A one-dimensional cluster A₃B₂ with contact forces

The real line holds three bosons A of mass 2 and two bosons B of mass 9. H = Σpᵢ²/2mᵢ + Σgᵢⱼδ(xᵢ − xⱼ) over ten pairs (ħ = 1), where g(AA) = 0, g(AB) = −1 and g(BB) = −2. Is A₃B₂ stable, and where is the bottom E of its spectrum?

Decimal bounds, including those on the margin of stability, are rounded outwards (lower ones down, upper ones up). Percentages come from the printed bounds.

A pair of reduced mass μ has the cusp exp(−κ|x|), with κ = −μg: κ(AA) = 0 × 1 = 0, κ(AB) = 1 × 18/11 = 18/11 and κ(BB) = 2 × 9/2 = 9. So AB is bound at −½ × 18/11 × 1 = −9/11 and B₂ is bound at −½ × 9 × 2 = −9.

Hall–Post: the internal kinetic energy is the sum of the pairs' relative ones with weights (mᵢ + mⱼ)/24, and each weight divides that pair's energy. That gives E ≥ −6 × (9/11)/(11/24) − 9/(3/4) = −2748/121 ≥ −22.7108.

Barta: E is at least the least Hψ/ψ of any positive ψ. The product ψ of the ten cusps cancels every δ, and decays in each gap at the rate a = Σκ of the pairs spanning it. With vᵢ = −∂ᵢ ln ψ/mᵢ, the six orderings up to reflection have
ordering | a | v | Hψ/ψ = −Σ½mv² | probability, rounded to sum to 1
AAABB | 36/11, 72/11, 108/11, 153/11 | −18/11, −18/11, −18/11, −5/11, 17/11 | −324/121 − 324/121 − 324/121 − 225/242 − 2601/242 = −2385/121 | 0.1729
AABAB | 36/11, 72/11, 153/11, 153/11 | −18/11, −18/11, −9/11, 0, 17/11 | −324/121 − 324/121 − 729/242 − 2601/242 = −2313/121 | 0.1221
AABBA | 36/11, 72/11, 153/11, 36/11 | −18/11, −18/11, −9/11, 13/11, 18/11 | −324/121 − 324/121 − 729/242 − 1521/242 − 324/121 = −2097/121 | 0.5188
ABAAB | 36/11, 153/11, 153/11, 153/11 | −18/11, −13/11, 0, 0, 17/11 | −324/121 − 1521/242 − 2601/242 = −2385/121 | 0.0574
ABABA | 36/11, 153/11, 153/11, 36/11 | −18/11, −13/11, 0, 13/11, 18/11 | −324/121 − 1521/242 − 1521/242 − 324/121 = −2169/121 | 0.1221
BAAAB | 153/11, 153/11, 153/11, 153/11 | −17/11, 0, 0, 0, 17/11 | −2601/242 − 2601/242 = −2601/121 | 0.0067
The least value, in BAAAB, proves E ≥ −2601/121 ≥ −21.4959. The probabilities go as 1/Πa, halved for ABABA and BAAAB with no separate mirror image, and averaging with their unrounded values gives E ≤ −18.1975.

The v need not be a gradient. Squaring ∂ᵢ + mᵢvᵢ proves E ≥ −max Σ½mv² whenever the separation speeds of two neighbours, before and after their exchange, add up to at least −2g: 0 for AA, 2 for AB and 4 for BB. The optimum rounds to this, with v reversed and negated in mirror images.
ordering | v | Σ½mv²
AAABB | −1.52, −1.52, −1.52, −0.49, 1.51 | 18.2721
AABAB | −1.61, −1.61, −0.82, 0.15, 1.49 | 18.22295
AABBA | −1.68, −1.68, −0.83, 1.17, 1.83 | 18.2538
ABAAB | −1.7, −1.12, 0.09, 0.09, 1.47 | 18.27505
ABABA | −1.77, −1.15, 0, 1.15, 1.77 | 18.1683
BAAAB | −1.42, 0, 0, 0, 1.42 | 18.1476
In AABBA, for instance, AA has 2 × 0 = 0, AB has 0.85 + 1.15 = 2 with ABABA, BB has 2 × 2 = 4 and BA has 0.66 + 1.34 = 2 with AABAB. Hence E ≥ −18.27505.

For an upper bound, let the rate in a gap depend freely on the two groups that it separates: a = 3.4 for A–A₂B₂, 13.7 for B–A₃B, 6.6 for A₂–AB₂, 13.9 for AB–A₂B and 9.6 for B₂–A₃.
ordering | probability | v | Σ½mv² | contacts Σga
AAABB | 0.1817 | −1.7, −1.6, −1.5, −41/90, 137/90 | 19.06 | −9.6 − 27.4 = −37
AABAB | 0.1255 | −1.7, −1.6, −73/90, 0.1, 137/90 | 18.85 | −6.6 − 13.9 − 13.7 = −34.2
AABBA | 0.5057 | −1.7, −1.6, −73/90, 7/6, 1.7 | 17.43 | −6.6 − 27.8 − 3.4 = −37.8
ABAAB | 0.0596 | −1.7, −7/6, 0, 0.1, 137/90 | 19.45 | −3.4 − 13.9 − 13.7 = −31
ABABA | 0.1201 | −1.7, −7/6, 0, 7/6, 1.7 | 18.03 | −3.4 − 13.9 − 13.9 − 3.4 = −34.6
BAAAB | 0.0074 | −137/90, −0.1, 0, 0.1, 137/90 | 20.87 | −13.7 − 13.7 = −27.4
The unrounded entries give E ≤ −18.2163, and sums of 3, 8 and 24 such functions, with identical particles told apart and then symmetrized, give −18.2224, −18.2244 and −18.2269 (3.3 s).

Against E ≤ −18.2269, relative gaps are 25% for Hall–Post, 18% for Barta and 0.093% for the unrounded v, whose bound is −18.2438 (20 ms). Uncertified, the optimum's multipliers (and the trial state) give probability 0.483 (0.496) to AABBA, 0.198 (0.189) to AAABB and 0.131 (0.128) to AABAB, the trial state's three likeliest orderings, while ⟨δ⟩ is 1.63 (1.66) for AA, 2.90 (2.90) for AB and 9.54 (9.54) for BB.

The same bound on the fragments gives thresholds of at least −15.1381 for A + A₂B₂, at least −12.0558 for A₂ + AB₂, −9 for B₂ + A₃, at least −2.4930 for B + A₃B and at least −2.4684 for AB + A₂B. So A₃B₂ is stable, by at least 3.0888, or about 17% of |E|.